Two electrons in a hard sphere of radius 6

In atomic units two electrons have H = −½∇₁² − ½∇₂² + 1/r₁₂, in the continuum ball r < 6, with ψ = 0 at its wall. Enclose E, the second ¹S level.

Bounds are rounded outwards (lower ones, floors and orbital energies down, and upper ones and Ritz values up). Gaps and differences come from the printed numbers.

Inside the ball 1/r₁₂ ≥ 1/12, which leaves independent electrons. Their orbitals, bounded by local energies and named as in hydrogen, put floors under the first levels. The last column is an estimate from above, from the largest basis below.
level | orbitals | their energies | floor | Ritz value
1 | 1s 1s | 0.1370, 0.1370 | 0.3573 | 0.5242
2 | 2p 2p | 0.2804, 0.2804 | 0.6441 | 0.8388
3 | 1s 2s | 0.1370, 0.5483 | 0.7686 | 0.9795
4 | 3d 3d | 0.4613, 0.4613 | 1.0059 | 1.2107
5 | 2s 2s | 0.5483, 0.5483 | 1.1799 | 1.3844
Given a floor ρ under level 3, Temple's inequality is E ≥ ⟨H⟩ − variance/(ρ − ⟨H⟩) for ⟨H⟩ < ρ. Lehmann's method optimizes it, and can use any later floor that exceeds the previous level's Ritz value, as at level 4.

Let x₁, x₂ and x₁₂ be the distances in units of the radius. Trial functions are (1 − x₁)(1 − x₂) times a polynomial Q in them.

All Q up to a given degree, with gaps relative to ⟨1/r₁₂⟩ ≈ 0.249:
degree | functions | level whose floor is used | Lehmann lower | Ritz upper | relative gap | seconds, given the integrals
1 | 3 | – | no bound | 1.0590 | – | 0.003
2 | 7 | – | no bound | 0.8630 | – | 0.003
3 | 13 | 4 | 0.52 | 0.8445 | 1.3 | 0.007
4 | 22 | 4 | 0.816 | 0.83897 | 0.092 | 0.007
5 | 34 | 4 | 0.8371 | 0.838766 | 0.0067 | 0.007
7 | 70 | 4 | 0.838703 | 0.83871540 | 5.0e-5 | 0.01
9 | 125 | 4 | 0.83871493 | 0.838715194 | 1.1e-6 | 0.02
11 | 203 | 4 | 0.838715147 | 0.838715192 | 1.8e-7 | 0.03
The first of these printed bounds to beat the floor 0.6441 is at degree 4.

At degree 5, keeping only some powers of x₁₂, with the best Ritz value standing for E:
powers | functions | Lehmann | Ritz | E − Lehmann | Ritz − E
0 only | 12 | no bound | 1.0098 | – | 0.17
0, 2, 4 | 20 | 0.60 | 0.8436 | 0.24 | 0.0049
0, 1 | 21 | no bound | 0.9471 | – | 0.11

The best function's kinetic energy is 0.5895 (uncertified). As the radius varies:
radius | lower | upper
3.6 | 2.041979 | 2.041980
4.8 | 1.231158 | 1.231159
6 | 0.838715 | 0.838716